The hyperfine ground state of a copper complex with 8 nuclei

A spin 1/2, S₁, has H = Σ A S₁·I (model values, MHz) with 4 × ¹⁴N (I = 1, A = 40), 2 × ¹⁴N (I = 1, A = 15), 1 × ³¹P (I = 1/2, A = 5) and 1 × ⁶³Cu (I = 3/2, A = −50). Bound the lowest energy E₀.

Bounds are rounded outwards (lower ones down, upper ones up), term by term in the sums for δ. Errors come from the printed bounds.

E₀ is at least the sum of the minima of H's parts, and for spins a ≤ b a dot product lies between −a(b+1) and ab. Nucleus by nucleus, E₀ ≥ −4×40×(1/2)×(1 + 1) − 2×15×(1/2)×(1 + 1) − 5×(1/2)×(1/2 + 1) − 50×(1/2)×(3/2) = −231.25.

Call the groups' total spins S₂ to S₅. A star of bonds has no sign problem, so by Perron–Frobenius the ground state has each at its largest size, K = 4×1 = 4 for S₂, 2×1 = 2 for S₃, 1/2 for S₄ and 3/2 for S₅. Lieb–Mattis gives its total spin, S = |4 + 2 + 1/2 − 3/2 − 1/2| = 9/2. The collinear state gives E₀ ≤ −(1/2)×(40×4 + 15×2 + 5×1/2 + 50×3/2) = −133.75, and group by group E₀ ≥ −40×(1/2)×(4 + 1) − 15×(1/2)×(2 + 1) − 5×(1/2)×(1/2 + 1) − 50×(1/2)×(3/2) = −163.75.

Slice the couplings into nested layers, each with one coupling to a sum of spins S(…):
  25 S₁·S₂ ≥ −25×(1/2)×(4 + 1) = −62.5
  10 S₁·S(2,3) ≥ −10×(1/2)×(6 + 1) = −35
  5 S₁·S(2,3,4) ≥ −5×(1/2)×(13/2 + 1) = −18.75
  −50 S₁·S₅ ≥ −50×(1/2)×(3/2) = −37.5
So E₀ ≥ −153.75.

The negative couplings give at least −37.5, and the positive ones can be treated better. For spin 1/2 and A > 0 the ground state has every group up and the central spin down, mixed with single flip-flops. Its energy is −ΣAK/2 − δ, where the secular equation reads δ = Σ A²K/(2ΣAK + 2δ − A). Here 2ΣAK = 385 and A²K = 40²×4 = 6400, 15²×2 = 450, 5²×1/2 = 12.5. The right side falls with δ, so upper and lower bounds alternate, starting from half the largest A:
  δ ≤ 20 gives δ ≥ 6400/385 + 450/410 + 12.5/420 ≥ 16.62 + 1.09 + 0.02 = 17.73
  δ ≥ 17.73 gives δ ≤ 6400/380.46 + 450/405.46 + 12.5/415.46 ≤ 16.83 + 1.11 + 0.04 = 17.98
  δ ≤ 17.98 gives δ ≥ 6400/380.96 + 450/405.96 + 12.5/415.96 ≥ 16.799 + 1.108 + 0.03 = 17.937
  δ ≥ 17.937 gives δ ≤ 6400/380.874 + 450/405.874 + 12.5/415.874 ≤ 16.804 + 1.109 + 0.031 = 17.944
So E₀ ≥ −37.5 − (385/4 + 17.944) = −151.694.

From above, couple spins of sizes a and b to c (a ⊗ b → c), step by step. In a coupled state Sᵢ acts as gᵢS(X) (projection theorem), with g = 1 at first. Joining X to Y adds the energy G times the product S(X)·S(Y), where G = Σ A gᵢgⱼ over the bonds between them:
  Align S(1,5) to 2: g = 1/4 for spin 1/2 and 3/4 for spin 3/2, inner bonds −50×0.75 = −37.5.
  Align S(2,3) to 6: g = 1/3 for spin 2 and 2/3 for spin 4.
  S(1,5) with S(2,3), 2 ⊗ 6 → 4: product (20 − 6 − 42)/2 = −14, G = 40×(1/4)×(2/3) + 15×(1/4)×(1/3) = 95/12, energy −665/6; g scales by (6 − 14)/20 = −2/5 and 7/5.
  S(1,2,3,5) with S₄, 4 ⊗ 1/2 → 9/2: product (24.75 − 20 − 0.75)/2 = 2, G = 5×(−1/10) = −0.5, energy −1.
So E₀ ≤ −37.5 − 665/6 − 1 = −448/3, with S = 9/2.

Diagonalizing 40 states certifies −151.38 ≤ E₀ ≤ −151.37 MHz. Measured from the upper end, and relative to the 17.62 that it gains below the collinear state, the errors are 453% for nuclei, 70% for groups, 14% for layers, 1.8% for δ and 12% for the coupled state. At total Sᶻ = 9/2, ⟨Sᶻ⟩ ≈ −0.392 for S₁, 3.642 for S₂, 1.946 for S₃, 0.498 for S₄ and −1.194 for S₅.